Raising a lower bound with many small moment matrices: 5 electrons in 4 orbitals of the radical C=[As]

The radical CH₂As (SMILES C=[As]). Bond lengths in Å: C–As 1.77. We keep 5 electrons in 4 atom-centred combinations of ROHF/def2-SVP orbitals of the doublet, and freeze the other 36. They are 1 = sp(C→As), 2 = sp(As→C), 3 = s(As), 4 = p(As).

Let a_p and b_p remove an up and a down electron from orbital p, and E_pq = a_p†a_q + b_p†b_q. Then H = Σ h_pq E_pq + ½ Σ (pq|rs) (E_pq E_rs − δ_qr E_ps) is defined by these rounded integrals, with h_pq = h_qp and (pq|rs) = (qp|rs) = (rs|pq). Any others are set to zero. That can drop small repulsion integrals, apart from their mean field, which we add to h. With that and the rounding, this H is only a model of the active space. Energies are in millihartree.
h11 = −1915, h22 = −1813, h33 = −2039, h44 = −1672, h12 = −433, h13 = −64, h23 = −197
(11|11) = 795, (11|22) = 407, (11|33) = 267, (11|44) = 294, (22|22) = 468, (22|33) = 385, (22|44) = 370, (33|33) = 475, (33|44) = 386, (44|44) = 383
(12|12) = 18, (13|13) = 6, (14|14) = 2, (23|23) = 48, (24|24) = 34, (34|34) = 77
(11|12) = 30, (11|13) = −41, (11|23) = 57, (22|12) = 34, (22|13) = −4, (22|23) = 48, (33|12) = −4, (33|13) = 14, (33|23) = −21, (44|12) = 9, (44|23) = 21
(12|13) = −2, (12|23) = 16, (13|23) = −12, (24|34) = 24

E₀ is the lowest energy of this finite-basis H for 5 electrons with total spin 1/2. ⟨H⟩ is linear in the moments γ_pq = ⟨E_pq⟩ and Γ(pq|rs) = ⟨E_pq E_rs⟩ − δ_qr γ_ps, the spin-free one- and two-electron reduced density matrices (RDMs). As H is real, we can take the state to be real, with γ_pq = γ_qp and Γ(pq|rs) = Γ(rs|pq) = Γ(qp|sr). Minimizing ⟨H⟩ over all values of the moments that meet a chosen set of necessary conditions is a semidefinite program, and gives a lower bound (the variational 2-RDM method, or bootstrap).

Our operators are the excitations E_pq, the triplet excitations M_pq = √6 b_p†a_q, the singlet pairs S_pq = b_q a_p + b_p a_q, the triplet pairs T_pq = √6 a_q a_p, the hole pairs S† and T†, and c_p = √2 a_p and c†. The square roots only clear fractions. Averaging a state over all directions of its spin leaves γ and Γ unchanged, so we always do so, for trial states too. Then γ and Γ determine the averages of our operators' products, through ⟨a_p†a_q⟩ = γ_pq/2, ⟨a_p†b_r†b_s a_q⟩ = [2Γ(pq|rs) + Γ(ps|rq)]/6 and ⟨a_p†a_r†a_s a_q⟩ = [Γ(pq|rs) − Γ(ps|rq)]/6, and the same with a and b exchanged.

The N-representability conditions that we impose are:
- Sum rules, two for the number of electrons and one for the total spin: Σ γ_pp = 5, Σ_r Γ(pq|rr) = 4γ_pq and Σ Γ(pq|qp) = −4.
- The square O†O has ⟨O†O⟩ ≥ 0 for every real combination O of the operators in a chosen basis, so that their moment matrix ⟨A†B⟩ is positive semidefinite. It has a block for each type of operator, and the constant 1 counts as type E. Complete blocks give the P (S, T), Q (S†, T†) and G (E, M) conditions.

For a cubic operator O, the three-body terms cancel in the anticommutator {O†, O} = O†O + OO†, which we take as its square. So ⟨{O†, O}⟩ ≥ 0 is one more condition on the same moments (Erdahl). Cubic operators in the basis get blocks of their own, with entries ⟨{A†, B}⟩. The blocks Ec and Ma hold the products E_pq c_r (spin 1/2) and M_pq a_r (spin 3/2), and if complete they give the T2 condition. Sc and Ta hold S_pq c_r (spin 1/2) and T_pq a_r (spin 3/2), and give T1. Not all are independent, as S_pq c_r + S_qr c_p + S_rp c_q = 0.

This H is small enough to diagonalize, so we do that first. To make a trial state, we take the main kets of the exact lowest state, and optimize and round their amplitudes. This trial state, which we don't normalize, gives an upper bound. In its kets, pq creates the singlet pair a_p†b_q† + a_q†b_p†, pp creates a_p†b_p†, and a lone p creates a_p†.
ψ = 500|11 33 4⟩ + 470|12 33 4⟩ + 316|22 33 4⟩ − 24|11 22 4⟩ + 17|24 33 1⟩ + 14|11 24 3⟩ + 12|22 34 1⟩ − 8|13 22 4⟩
Its energy is U ≈ −6680.990, and its correlation energy, counted from the determinant of its most occupied natural orbitals, is 10.4. The orbitals hold 1.19, 0.81, 2.00 and 1.00 electrons. By the gap we mean U minus the lower bound, and by a gain or loss a rise or fall of the lower bound. We also use E₀ to judge our progress and decide when to stop.

We start with every linear and quadratic operator in the basis. The bound is then −6681.784.

Small matrices are cheaper than large ones, so instead of enlarging that basis we now choose small sets of operators of one type, and require each set's own moment matrix to be positive semidefinite. Sets may overlap. A step can start a new set, extend one, or merge two, and its cost is the number of new entries below the diagonal. At each step we look for moves that would rule out the current minimizer, and shortlist them by cheap estimates that use ψ. We try each candidate by solving again, and keep the one that gains most for its cost. Those that we show or work through are picked afterwards: the best of each sort of move, and a random sample of the others. Choices are made before rounding, and ties or very near ties are broken arbitrarily. Gains, losses and computed bounds follow from the rounded gaps, so a very small gain or loss shows as zero. Moments, matrix entries, weights and other diagnostics are each rounded from unrounded values, so they can disagree in the last digits, or show as zero when small. Numbers are computed in floating point unless they are called proved. Proved bounds are rounded outwards, and the windows between them come from the printed numbers, as do percentages. By the minimizer we mean the optimal moments, taken near their analytic centre if they aren't unique.

Step 1. The gap is 0.794. We try 18 candidates, and show 4.
candidate | a violated O | ⟨{O†, O}⟩ | in ψ | cost | gain
start {E41c2, E42c1, E43c2} | E42c1 − 0.9 E41c2 + 0.1 E43c2 | −0.015 | 0.0061 | 3 | 0.253
start {M13a4, M31a4, M33a4} | M33a4 + 0.02 M13a4 + 0.02 M31a4 | −0.00023 | 0.0019 | 3 | 0.000
start {M21a2, M21a3, M22a3, M41a4} | M21a2 − 0.5 M22a3 + 0.48 M21a3 − 0.04 M41a4 | −0.0048 | 0.0045 | 6 | 0.163
start {S12c4, S14c2} | S14c2 + 0.54 S12c4 | −0.0018 | 0.0029 | 1 | 0.054
We start {E41c2, E42c1, E43c2}.

Step 2. The gap is 0.541. We try 16 candidates, and show 5.
The off-diagonal moments that lower the minimizer's energy most, relative to ψ, are Γ(23|23) = −0.038 (−0.031 in ψ; coefficient 48 in ⟨H⟩, counting every term with this moment), γ23 = 0.0084 (0.0077 in ψ; coefficient −394 in ⟨H⟩) and Γ(24|43) = −0.033 (−0.028 in ψ; coefficient 48 in ⟨H⟩).
The minimizer has Γ(24|42) = −0.4359 (−0.4332 in ψ; coefficient 34 in ⟨H⟩). For A = E42c1, B = E41c2, C = E43c2 and D = E42c2,
⟨{A†, A}⟩ = 2γ44 + Γ(11|22) − Γ(11|44) + 2Γ(24|42) = 0.48867
⟨{A†, B}⟩ = −γ44 + Γ(12|21) − Γ(14|41) − Γ(24|42) = 0.54542, ⟨{B†, B}⟩ = 2γ44 + Γ(11|22) + 2Γ(14|41) − Γ(22|44) = 0.61578
⟨{A†, C}⟩ = Γ(12|23) − Γ(14|43) = −0.0332, ⟨{B†, C}⟩ = Γ(13|22) + 2Γ(14|43) = 0.0381, ⟨{C†, C}⟩ = 2γ44 + Γ(22|33) − Γ(22|44) + 2Γ(34|43) = 0.806
⟨{A†, D}⟩ = Γ(12|22) − Γ(12|44) − Γ(14|42) = −0.1085, ⟨{B†, D}⟩ = Γ(12|22) + Γ(14|42) = −0.1109, ⟨{C†, D}⟩ = Γ(22|23) + Γ(24|43) = −0.014, ⟨{D†, D}⟩ = γ44 + Γ(22|22) − Γ(22|44) = 0.45
So O = A − 0.89B + 0.08C + 0.03D has ⟨{O†, O}⟩ = −0.00025, against 0.0057 in ψ.
candidate | a violated O | ⟨{O†, O}⟩ | in ψ | cost | gain
add E41c1 to {E41c2, E42c1, E43c2} | E42c1 − 0.89 E41c2 + 0.08 E43c2 − 0.02 E41c1 | −0.00022 | 0.0055 | 3 | 0.006
add E42c2 to {E41c2, E42c1, E43c2} | E42c1 − 0.89 E41c2 + 0.08 E43c2 + 0.03 E42c2 | −0.00025 | 0.0057 | 3 | 0.007
add E43c1 to {E41c2, E42c1, E43c2} | E42c1 − 0.9 E41c2 + 0.4 E43c2 − 0.27 E43c1 | −0.0024 | 0.0039 | 3 | 0.040
start {E41c1, E42c1, E42c2} | E41c1 − E42c2 − 0.4 E42c1 | −0.0044 | 0.0039 | 3 | 0.016
start {M11a4, M12a4, M21a4} | M12a4 + M21a4 + 0.4 M11a4 | −0.0043 | 0.0036 | 3 | 0.014
We add E43c1 to {E41c2, E42c1, E43c2}.

The dual solution is a certificate: it writes ⟨H⟩ as the bound plus nonnegative terms, such as weighted squares. A term's slack is its value in ψ, so the slacks add up to the gap and show where the bound, or ψ, falls short. In a tight certificate, an operator's square can therefore have a large weight only if the operator nearly annihilates ψ. A certificate's split into squares isn't unique, so squares that we quote in different places can come from different splits.

Step 3. The gap is 0.501. We try 15 candidates, and show 3.
Slack in each block or other part of the certificate, leaving out any that rounds to zero: E 0.24, M 0.05, S† 0.10, Ec 0.11.
candidate | a violated O | ⟨{O†, O}⟩ | in ψ | cost | gain
add E42c2 to {E41c2, E42c1, E43c1, E43c2} | E42c1 − 0.9 E41c2 + 0.3 E43c2 − 0.19 E43c1 + 0.04 E42c2 | −0.00052 | 0.0040 | 4 | 0.016
start {E41c1, E42c1, E42c2} | E41c1 − E42c2 − 0.4 E42c1 | −0.0044 | 0.0039 | 3 | 0.044
start {S12c3, S22c1, S22c3, S44c3} | S22c3 − 0.7 S12c3 + 0.7 S44c3 − 0.4 S22c1 | −0.00089 | 0.0015 | 6 | 0.002
We start {E41c1, E42c1, E42c2}.

Step 4. The gap is 0.457. We try 16 candidates, and show 6.
Terms with most slack, taking at most one from each block: the square of E31 + 0.5 E32 + 0.47 E22 − 0.84 + … with weight 87 has 0.14; the square of E42c1 − 0.91 E41c2 + 0.32 E43c2 − 0.19 E43c1 with weight 29 has 0.12.
The minimizer has Γ(14|42) = −0.4877 (−0.4903 in ψ; coefficient 0 in ⟨H⟩). For A = E41c1, B = E42c2, C = E42c1 and D = E43c1,
⟨{A†, A}⟩ = γ44 + Γ(11|11) − Γ(11|44) = 0.4515
⟨{A†, B}⟩ = Γ(12|12) = 0.40621, ⟨{B†, B}⟩ = γ44 + Γ(22|22) − Γ(22|44) = 0.4517
⟨{A†, C}⟩ = Γ(11|12) + Γ(14|42) = 0.1056, ⟨{B†, C}⟩ = Γ(12|22) − Γ(12|44) − Γ(14|42) = −0.1054, ⟨{C†, C}⟩ = 2γ44 + Γ(11|22) − Γ(11|44) + 2Γ(24|42) = 0.4906
⟨{A†, D}⟩ = Γ(11|13) + Γ(14|43) = 0.036, ⟨{B†, D}⟩ = Γ(12|32) = 0.019, ⟨{C†, D}⟩ = Γ(11|23) + 2Γ(24|43) = −0.070, ⟨{D†, D}⟩ = 2γ44 + Γ(11|33) − Γ(11|44) + 2Γ(34|43) = 1.19
So O = A − B − 0.43C − 0.04D has ⟨{O†, O}⟩ = −0.0018, against 0.0027 in ψ.
candidate | a violated O | ⟨{O†, O}⟩ | in ψ | cost | gain
merge {E41c2, E42c1, E43c1, E43c2} and {E41c1, E42c1, E42c2} | E42c1 − 0.7 E41c1 + 0.7 E42c2 − 0.6 E41c2 + 0.1 E43c2 | −0.0094 | 0.0060 | 6 | 0.055
add E42c3 to {E41c1, E42c1, E42c2} | E41c1 − E42c2 − 0.43 E42c1 + 0.04 E42c3 | −0.0014 | 0.0028 | 3 | 0.015
add E43c1 to {E41c1, E42c1, E42c2} | E41c1 − E42c2 − 0.43 E42c1 − 0.04 E43c1 | −0.0018 | 0.0027 | 3 | 0.021
start {M11a2, M21a3, M22a3, M42a4} | M11a2 + 0.89 M22a3 − 0.79 M21a3 − 0.04 M42a4 | −0.00035 | 0.0039 | 6 | 0.001
start {M11a4, M12a4, M21a4, M22a4} | M11a4 + 0.75 M12a4 + 0.75 M21a4 + 0.67 M22a4 | −0.0057 | 0.0048 | 6 | 0.022
start {S12c3, S22c3, S33c1} | S22c3 − 0.685 S12c3 + 0.023 S33c1 | −0.00018 | 0.0011 | 3 | 0.000
We merge {E41c2, E42c1, E43c1, E43c2} and {E41c1, E42c1, E42c2}.

Step 5. The gap is 0.402. We try 6 candidates.
Off the diagonal, the energy is lowered most by Γ(23|23) = −0.037 (−0.031 in ψ; coefficient 48 in ⟨H⟩), Γ(24|43) = −0.032 (−0.028 in ψ; coefficient 48 in ⟨H⟩), Γ(13|23) = 0.034 (0.028 in ψ; coefficient −24 in ⟨H⟩) and Γ(11|23) = −0.0018 (−0.0009 in ψ; coefficient 114 in ⟨H⟩).
For A = S44c1 and B = S44c2,
⟨{A†, A}⟩ = 8 − 4γ11 − 8γ44 + 4Γ(11|44) + 4Γ(44|44) = 0.00143
⟨{A†, B}⟩ = −4γ12 + 4Γ(12|44) = −0.00183, ⟨{B†, B}⟩ = 8 − 4γ22 − 8γ44 + 4Γ(22|44) + 4Γ(44|44) = 0.00214
So O = A + 0.8B has ⟨{O†, O}⟩ = −0.00013, against 0 in ψ.
candidate | a violated O | ⟨{O†, O}⟩ | in ψ | cost | gain
add E41c3 to {E41c1, E41c2, E42c1, E42c2, E43c1, E43c2} | E42c1 − 0.9 E41c2 + 0.383 E43c2 − 0.245 E43c1 + 0.02 E42c2 + 0.01 E41c3 | −0.000055 | 0.0038 | 6 | 0.002
add E43c3 to {E41c1, E41c2, E42c1, E42c2, E43c1, E43c2} | E42c1 − 0.91 E41c2 + 0.44 E43c2 − 0.3 E43c1 − 0.025 E43c3 | −0.00032 | 0.0036 | 6 | 0.014
start {E14c4, E24c4} | E24c4 − 0.8 E14c4 | −0.00021 | 0 | 1 | 0.000
start {S11c3, S12c3, S22c3, S33c1} | S12c3 − 0.6 S22c3 − 0.54 S11c3 − 0.02 S33c1 | −0.0016 | 0.00013 | 6 | 0.008
start {S11c3, S12c3, S33c1} | S12c3 − 0.92 S11c3 − 0.02 S33c1 | −0.00020 | 0.0014 | 3 | 0.000
start {S44c1, S44c2} | S44c1 + 0.8 S44c2 | −0.00013 | 0 | 1 | 0.000
We add E43c3 to {E41c1, E41c2, E42c1, E42c2, E43c1, E43c2}.

Step 6. The gap is 0.388. We try 5 candidates.
For A = S12c3, B = S11c3 and C = S33c1,
⟨{A†, A}⟩ = 4 − 2γ11 − 2γ22 − 2γ33 + 2Γ(11|22) + Γ(11|33) + 2Γ(12|21) + Γ(22|33) = 2.19191
⟨{A†, B}⟩ = −4γ12 + 4Γ(11|12) + 2Γ(12|33) = 2.37498, ⟨{B†, B}⟩ = 8 − 8γ11 − 4γ33 + 4Γ(11|11) + 4Γ(11|33) = 2.57476
⟨{A†, C}⟩ = 2γ23 − 2Γ(11|23) − 2Γ(12|31) − 2Γ(23|33) = 0.0521, ⟨{B†, C}⟩ = 4γ13 − 4Γ(11|13) − 4Γ(13|33) = −0.0335, ⟨{C†, C}⟩ = 8 − 4γ11 − 8γ33 + 4Γ(11|33) + 4Γ(33|33) = 4.77
So O = A − 0.92B − 0.017C has ⟨{O†, O}⟩ = −0.00022, against 0.0014 in ψ.
candidate | a violated O | ⟨{O†, O}⟩ | in ψ | cost | gain
add E41c3 to {E41c1, E41c2, E42c1, E42c2, E43c1, E43c2, E43c3} | (no short one found with round coefficients and a sizeable violation) | – | – | 7 | 0.001
start {E14c4, E24c4} | E24c4 − 0.8 E14c4 | −0.00026 | 0 | 1 | 0.001
start {S11c3, S12c3, S22c3, S33c1} | S12c3 − 0.6 S22c3 − 0.54 S11c3 − 0.02 S33c1 | −0.0016 | 0.00013 | 6 | 0.008
start {S11c3, S12c3, S33c1} | S12c3 − 0.92 S11c3 − 0.017 S33c1 | −0.00022 | 0.0014 | 3 | 0.001
start {S44c1, S44c2} | S44c1 + 0.8 S44c2 | −0.00030 | 0 | 1 | 0.000
We start {S11c3, S12c3, S22c3, S33c1}.

Step 7. The gap is 0.380. We try 9 candidates, and show 4.
candidate | a violated O | ⟨{O†, O}⟩ | in ψ | cost | gain
add S22c1 to {S11c3, S12c3, S22c3, S33c1} | S12c3 − 0.93 S11c3 − 0.4 S22c1 − 0.03 S33c1 | −0.00031 | 0.0011 | 4 | 0.007
add S44c3 to {S11c3, S12c3, S22c3, S33c1} | S12c3 − 0.8 S44c3 − 0.63 S22c3 − 0.53 S11c3 − 0.02 S33c1 | −0.0029 | 0.00017 | 4 | 0.010
start {M11a4, M12a4, M21a4, M22a4} | M22a4 + 0.76 M11a4 − 0.67 M12a4 − 0.67 M21a4 | −0.0010 | 0.0032 | 6 | 0.003
start {M21a2, M21a3, M22a3, M41a4} | M21a2 − 0.52 M22a3 + 0.5 M21a3 − 0.03 M41a4 | −0.00043 | 0.0042 | 6 | 0.002
We add S44c3 to {S11c3, S12c3, S22c3, S33c1}.

Step 8. The gap is 0.370. We try 7 candidates, and show 4.
Slack by part: E 0.111, M 0.042, S† 0.097, Ec 0.119, Sc 0.001.
candidate | a violated O | ⟨{O†, O}⟩ | in ψ | cost | gain
add S11c2 to {S11c3, S12c3, S22c3, S33c1, S44c3} | S12c3 − 0.73 S22c3 − 0.47 S11c3 − 0.3 S11c2 − 0.033 S33c1 | −0.00022 | 0.00035 | 5 | 0.004
add S22c1 to {S11c3, S12c3, S22c3, S33c1, S44c3} | S12c3 − 0.73 S11c3 − 0.312 S22c3 − 0.3 S22c1 − 0.03 S33c1 | −0.00036 | 0.00043 | 5 | 0.008
start {E11c4, E14c1, E22c4, E24c2} | E24c2 + 0.93 E14c1 + 0.5 E22c4 + 0.463 E11c4 | −0.00031 | 0.0027 | 6 | 0.002
start {M11a4, M12a4, M21a4, M22a4} | M22a4 + 0.77 M11a4 − 0.66 M12a4 − 0.66 M21a4 | −0.0010 | 0.0032 | 6 | 0.003
We add S22c1 to {S11c3, S12c3, S22c3, S33c1, S44c3}.

Step 9. The gap is 0.362. We try 12 candidates, and show 6.
For A = M22a4, B = M11a4, C = M12a4 and D = M21a4,
⟨{A†, A}⟩ = 3γ22 − 3Γ(22|22) − Γ(22|44) − 2Γ(24|42) = 1.7051
⟨{A†, B}⟩ = −Γ(11|22) − 2Γ(12|21) = −1.64339, ⟨{B†, B}⟩ = 3γ11 − 3Γ(11|11) − Γ(11|44) − 2Γ(14|41) = 1.5844
⟨{A†, C}⟩ = 3γ12 − 3Γ(12|22) − 2Γ(12|44) − Γ(14|42) = 0.33546, ⟨{B†, C}⟩ = −3Γ(11|12) + Γ(12|44) − Γ(14|42) = −0.3221, ⟨{C†, C}⟩ = 3γ11 − 2Γ(11|22) − 2Γ(11|44) − Γ(12|21) − Γ(14|41) + Γ(22|44) − Γ(24|42) = 1.3507
⟨{A†, D}⟩ = −3Γ(12|22) + Γ(12|44) − Γ(14|42) = 0.33508, ⟨{B†, D}⟩ = 3γ12 − 3Γ(11|12) − 2Γ(12|44) − Γ(14|42) = −0.3218, ⟨{C†, D}⟩ = −3Γ(12|12) = −1.2183, ⟨{D†, D}⟩ = 3γ22 − 2Γ(11|22) + Γ(11|44) − Γ(12|21) − Γ(14|41) − 2Γ(22|44) − Γ(24|42) = 1.3505
So O = A + 0.77B − 0.66C − 0.66D has ⟨{O†, O}⟩ = −0.0017, against 0.0032 in ψ.
candidate | a violated O | ⟨{O†, O}⟩ | in ψ | cost | gain
add S11c2 to {S11c3, S12c3, S22c1, S22c3, S33c1, S44c3} | S12c3 − 0.7 S22c1 − 0.6 S11c2 − 0.6 S22c3 − 0.58 S11c3 − 0.06 S33c1 | −0.0013 | 0.00032 | 6 | 0.015
add S23c1 to {S11c3, S12c3, S22c1, S22c3, S33c1, S44c3} | (no short one found with round coefficients and a sizeable violation) | – | – | 6 | 0.001
start {E11c4, E14c1, E22c4, E24c2} | E24c2 + 0.93 E14c1 + 0.5 E22c4 + 0.46 E11c4 | −0.00066 | 0.0027 | 6 | 0.007
start {M11a4, M12a4, M21a4, M22a4} | M22a4 + 0.77 M11a4 − 0.66 M12a4 − 0.66 M21a4 | −0.0017 | 0.0032 | 6 | 0.008
start {M11a4, M13a4, M22a4} | M11a4 + 0.96 M22a4 + 0.023 M13a4 | −0.00012 | 0.0025 | 3 | 0.000
start {M12a3, M21a2, M41a4} | M21a2 − 0.02 M12a3 − 0.02 M41a4 | −0.00018 | 0.0022 | 3 | 0.001
We add S11c2 to {S11c3, S12c3, S22c1, S22c3, S33c1, S44c3}.

Step 10. The gap is 0.347. We try 6 candidates, and show 5.
For A = M21a2, B = M11a2, C = M41a4 and D = M42a4,
⟨{A†, A}⟩ = 3γ22 − Γ(11|22) − 2Γ(12|21) − 3Γ(22|22) = 0.00146
⟨{A†, B}⟩ = 3γ12 − 3Γ(11|12) − 3Γ(12|22) = 0.00139, ⟨{B†, B}⟩ = 3γ11 − 3Γ(11|11) − Γ(11|22) − 2Γ(12|21) = 0.0030
⟨{A†, C}⟩ = −Γ(22|44) − 2Γ(24|42) = 0.061, ⟨{B†, C}⟩ = −Γ(12|44) − 2Γ(14|42) = 0.012, ⟨{C†, C}⟩ = 3γ44 − Γ(11|44) − 2Γ(14|41) − 3Γ(44|44) = 2.94
⟨{A†, D}⟩ = Γ(12|44) + 2Γ(14|42) = −0.012, ⟨{B†, D}⟩ = Γ(11|44) + 2Γ(14|41) = 0.062, ⟨{C†, D}⟩ = −Γ(12|44) − 2Γ(14|42) = 0.01, ⟨{D†, D}⟩ = 3γ44 − Γ(22|44) − 2Γ(24|42) − 3Γ(44|44) = 3.06
So O = A − 0.6B − 0.02C + 0.02D has ⟨{O†, O}⟩ = −0.00086, against 0.0041 in ψ.
candidate | a violated O | ⟨{O†, O}⟩ | in ψ | cost | gain
add S33c2 to {S11c2, S11c3, S12c3, S22c1, S22c3, S33c1, S44c3} | S11c2 − 0.6 S22c1 − 0.42 S33c2 + 0.356 S33c1 | −0.0010 | 0.0048 | 7 | 0.014
start {M11a2, M21a2, M41a4} | M21a2 − 0.4 M11a2 − 0.02 M41a4 | −0.00024 | 0.0037 | 3 | 0.002
start {M11a2, M21a2, M41a4, M42a4} | M21a2 − 0.6 M11a2 − 0.02 M41a4 + 0.02 M42a4 | −0.00086 | 0.0041 | 6 | 0.007
start {M11a4, M12a4, M21a4, M22a4} | M22a4 − 0.8 M12a4 − 0.8 M21a4 + 0.7 M11a4 | −0.0024 | 0.0037 | 6 | 0.014
start {M21a2, M21a3, M41a4} | M21a2 − 0.02 M41a4 + 0.01 M21a3 | −0.00015 | 0.0023 | 3 | 0.002
We start {M11a4, M12a4, M21a4, M22a4}.

Step 11. The gap is 0.333. We try 10 candidates, and show 6.
Terms with most slack: the square of E42c1 − 0.81 E41c2 + 0.37 E43c2 + 0.28 E42c2 + … with weight 37 has 0.13; the square of S34† + 0.28 S24† + 0.26 S14† with weight 152 has 0.07; the square of M22a4 − 0.79 M21a4 − 0.79 M12a4 + 0.71 M11a4 with weight 8.6 has 0.030.
The minimizer has Γ(13|23) = 0.035 (0.028 in ψ; coefficient −24 in ⟨H⟩). For A = S11c2, B = S22c1, C = S33c2 and D = S33c1,
⟨{A†, A}⟩ = 8 − 8γ11 − 4γ22 + 4Γ(11|11) + 4Γ(11|22) = 0.00905
⟨{A†, B}⟩ = 4γ12 − 4Γ(11|12) − 4Γ(12|22) = 0.00147, ⟨{B†, B}⟩ = 8 − 4γ11 − 8γ22 + 4Γ(11|22) + 4Γ(22|22) = 0.0115
⟨{A†, C}⟩ = 4Γ(13|13) = −0.09494, ⟨{B†, C}⟩ = −4Γ(13|23) = −0.1389, ⟨{C†, C}⟩ = 8 − 4γ22 − 8γ33 + 4Γ(22|33) + 4Γ(33|33) = 3.2143
⟨{A†, D}⟩ = −4Γ(13|23) = −0.1389, ⟨{B†, D}⟩ = 4Γ(23|23) = −0.1506, ⟨{C†, D}⟩ = −4γ12 + 4Γ(12|33) = 3.8740, ⟨{D†, D}⟩ = 8 − 4γ11 − 8γ33 + 4Γ(11|33) + 4Γ(33|33) = 4.7660
So O = A − 0.5B − 0.39C + 0.33D has ⟨{O†, O}⟩ = −0.00089, against 0.0040 in ψ.
candidate | a violated O | ⟨{O†, O}⟩ | in ψ | cost | gain
add M13a4 to {M11a4, M12a4, M21a4, M22a4} | M22a4 − 0.82 M12a4 − 0.82 M21a4 + 0.7 M11a4 + 0.04 M13a4 | −0.0023 | 0.0018 | 4 | 0.031
add M32a4 to {M11a4, M12a4, M21a4, M22a4} | M22a4 − 0.8 M12a4 − 0.79 M21a4 + 0.72 M11a4 − 0.04 M32a4 | −0.0020 | 0.0020 | 4 | 0.031
add M33a4 to {M11a4, M12a4, M21a4, M22a4} | M22a4 − 0.9 M12a4 − 0.9 M21a4 + 0.67 M11a4 − 0.2 M33a4 | −0.00012 | 0.0035 | 4 | 0.000
add S13c2 to {S11c2, S11c3, S12c3, S22c1, S22c3, S33c1, S44c3} | S11c3 − 0.98 S22c3 − 0.88 S13c2 − 0.84 S12c3 + 0.34 S22c1 | −0.00020 | 0.0017 | 7 | 0.001
add S33c2 to {S11c2, S11c3, S12c3, S22c1, S22c3, S33c1, S44c3} | S11c2 − 0.5 S22c1 − 0.39 S33c2 + 0.33 S33c1 | −0.00089 | 0.0040 | 7 | 0.013
start {S11c2, S22c1, S33c1, S33c2} | S11c2 − 0.5 S22c1 − 0.39 S33c2 + 0.33 S33c1 | −0.00089 | 0.0040 | 6 | 0.006
We add M13a4 to {M11a4, M12a4, M21a4, M22a4}.

Step 12. The gap is 0.302. We try 7 candidates, and show 4.
The minimizer has Γ(13|23) = 0.034 (0.028 in ψ; coefficient −24 in ⟨H⟩). For A = S11c2, B = S22c1, C = S33c2 and D = S33c1,
⟨{A†, A}⟩ = 8 − 8γ11 − 4γ22 + 4Γ(11|11) + 4Γ(11|22) = 0.00859
⟨{A†, B}⟩ = 4γ12 − 4Γ(11|12) − 4Γ(12|22) = 0.00113, ⟨{B†, B}⟩ = 8 − 4γ11 − 8γ22 + 4Γ(11|22) + 4Γ(22|22) = 0.0110
⟨{A†, C}⟩ = 4Γ(13|13) = −0.09222, ⟨{B†, C}⟩ = −4Γ(13|23) = −0.1349, ⟨{C†, C}⟩ = 8 − 4γ22 − 8γ33 + 4Γ(22|33) + 4Γ(33|33) = 3.2147
⟨{A†, D}⟩ = −4Γ(13|23) = −0.13492, ⟨{B†, D}⟩ = 4Γ(23|23) = −0.1462, ⟨{C†, D}⟩ = −4γ12 + 4Γ(12|33) = 3.8735, ⟨{D†, D}⟩ = 8 − 4γ11 − 8γ33 + 4Γ(11|33) + 4Γ(33|33) = 4.7654
So O = A − 0.4B − 0.36C + 0.31D has ⟨{O†, O}⟩ = −0.00038, against 0.0036 in ψ.
candidate | a violated O | ⟨{O†, O}⟩ | in ψ | cost | gain
add M31a4 to {M11a4, M12a4, M13a4, M21a4, M22a4} | M22a4 − 0.88 M12a4 − 0.88 M21a4 + 0.68 M11a4 + 0.04 M13a4 + 0.04 M31a4 | −0.0022 | <0.00001 | 5 | 0.039
add S23c1 to {S11c2, S11c3, S12c3, S22c1, S22c3, S33c1, S44c3} | S11c3 − 0.9 S22c3 + 0.9 S23c1 + 0.4 S22c1 | −0.00046 | 0.0017 | 7 | 0.003
add S33c2 to {S11c2, S11c3, S12c3, S22c1, S22c3, S33c1, S44c3} | S11c2 + 0.43 S22c3 − 0.26 S11c3 + 0.2 S33c1 − 0.2 S33c2 | −0.00055 | 0.0021 | 7 | 0.012
start {S11c2, S22c1, S33c1, S33c2} | S11c2 − 0.4 S22c1 − 0.36 S33c2 + 0.31 S33c1 | −0.00038 | 0.0036 | 6 | 0.004
We add M31a4 to {M11a4, M12a4, M13a4, M21a4, M22a4}.

Step 13. The gap is 0.263. We try 5 candidates, and show 4.
Slack by part: E 0.013, M 0.037, S† 0.051, Ec 0.147, Sc 0.015.
candidate | a violated O | ⟨{O†, O}⟩ | in ψ | cost | gain
add S13c2 to {S11c2, S11c3, S12c3, S22c1, S22c3, S33c1, S44c3} | (no short one found with round coefficients and a sizeable violation) | – | – | 7 | 0.001
add S23c1 to {S11c2, S11c3, S12c3, S22c1, S22c3, S33c1, S44c3} | (no short one found with round coefficients and a sizeable violation) | – | – | 7 | 0.001
add S33c2 to {S11c2, S11c3, S12c3, S22c1, S22c3, S33c1, S44c3} | S11c2 + 0.36 S22c3 − 0.21 S11c3 − 0.21 S33c2 + 0.2 S33c1 | −0.00037 | 0.0017 | 7 | 0.006
start {S11c2, S23c1, S33c1, S33c2} | S11c2 − 0.26 S33c2 + 0.24 S33c1 − 0.03 S23c1 | −0.00018 | 0.0019 | 6 | 0.001
We add S33c2 to {S11c2, S11c3, S12c3, S22c1, S22c3, S33c1, S44c3}.

Step 14. The gap is 0.257. We try 3 candidates.
candidate | a violated O | ⟨{O†, O}⟩ | in ψ | cost | gain
add E42c3 to {E41c1, E41c2, E42c1, E42c2, E43c1, E43c2, E43c3} | (no short one found with round coefficients and a sizeable violation) | – | – | 7 | 0.001
add S13c2 to {S11c2, S11c3, S12c3, S22c1, S22c3, S33c1, S33c2, S44c3} | S11c2 + 0.83 S13c2 + 0.63 S22c3 − 0.31 S33c2 + 0.3 S33c1 | −0.0010 | 0.00093 | 8 | 0.016
add S23c1 to {S11c2, S11c3, S12c3, S22c1, S22c3, S33c1, S33c2, S44c3} | S23c1 + 0.9 S22c1 + 0.49 S11c3 + 0.31 S33c2 − 0.22 S33c1 | −0.0011 | 0.00055 | 8 | 0.016
We add S13c2 to {S11c2, S11c3, S12c3, S22c1, S22c3, S33c1, S33c2, S44c3}.

Steps 15 and 16, showing only what we keep:
step | gap | choice | cost | gain
15 | 0.241 | add M33a4 to {M11a4, M12a4, M13a4, M21a4, M22a4, M31a4} | 6 | 0.006
16 | 0.235 | add S44c2 to {S11c2, S11c3, S12c3, S13c2, S22c1, S22c3, S33c1, S33c2, S44c3} | 9 | 0.004

We stop here, because our limited search finds no candidate that gains much for its cost, though a wider one might. We end with 3 sets and 87 entries, for which the bound is −6681.221 and the gap is 0.231:
set | loss if removed
E41c1, E41c2, E42c1, E42c2, E43c1, E43c2, E43c3 | 0.184
M11a4, M12a4, M13a4, M21a4, M22a4, M31a4, M33a4 | 0.068
S11c2, S11c3, S12c3, S13c2, S22c1, S22c3, S33c1, S33c2, S44c2, S44c3 | 0.093

Completing every cubic block would leave a gap of 0.011.

The sum-of-squares certificate for the conditions that we chose, rounded to rational numbers and verified in exact arithmetic, proves E₀ ≥ −6681.222. These are some of its main squares:
weight | operator | slack
79 | M31 − 0.84 M12 − 0.7 M22 − 0.54 M32 + … | 0.020
64 | S13† − 0.72 S12† − 0.65 S22† − 0.06 S11† + … | <0.0001
27 | E42c1 − 0.72 E41c2 + 0.5 E42c2 − 0.49 E41c1 + … | 0.105
25 | S13c2 + 0.73 S11c2 − 0.39 S22c1 − 0.37 S33c2 + … | 0.031
24 | S12c3 − 0.66 S11c3 − 0.65 S11c2 − 0.48 S22c1 + … | 0.011
19 | M22a4 + 0.83 M11a4 − 0.51 M12a4 − 0.51 M21a4 + … | <0.0001
To see why E42c1 and E41c2 go together, note that E42c1|12 33 4⟩ = E41c2|12 33 4⟩ and E42c1|24 33 1⟩ = −2 E41c2|12 33 4⟩. In ψ, |12 33 4⟩ and |24 33 1⟩ have amplitudes 470 and 17, so they cancel in E42c1 − 0.93 E41c2. Its square averages to 0.010 in ψ, against 0.49 for E42c1 alone.
Note that S12c3|12 33 4⟩ = S11c3|11 33 4⟩ and S12c3|24 33 1⟩ = −0.5 S11c3|11 33 4⟩. In ψ, |12 33 4⟩, |24 33 1⟩ and |11 33 4⟩ have amplitudes 470, 17 and 500, so they cancel in S12c3 − 0.92 S11c3. Its square averages to 0.003 in ψ, against 2.2 for S12c3 alone.
Note that M11a4|12 33 4⟩ = −M22a4|12 33 4⟩ and M11a4|24 33 1⟩ = M22a4|12 33 4⟩. In ψ, |12 33 4⟩ and |24 33 1⟩ have amplitudes 470 and 17, so they cancel in M11a4 + 0.96 M22a4. Its square averages to 0.003 in ψ, against 1.6 for M11a4 alone.

With the trial state, we have proved −6681.222 ≤ E₀ ≤ −6680.990, a window of 0.232, or 2.2% of ψ's correlation energy. Our earlier diagonalization gave E₀ ≈ −6680.994, so the lower bound is off by 0.228 and the upper by 0.004.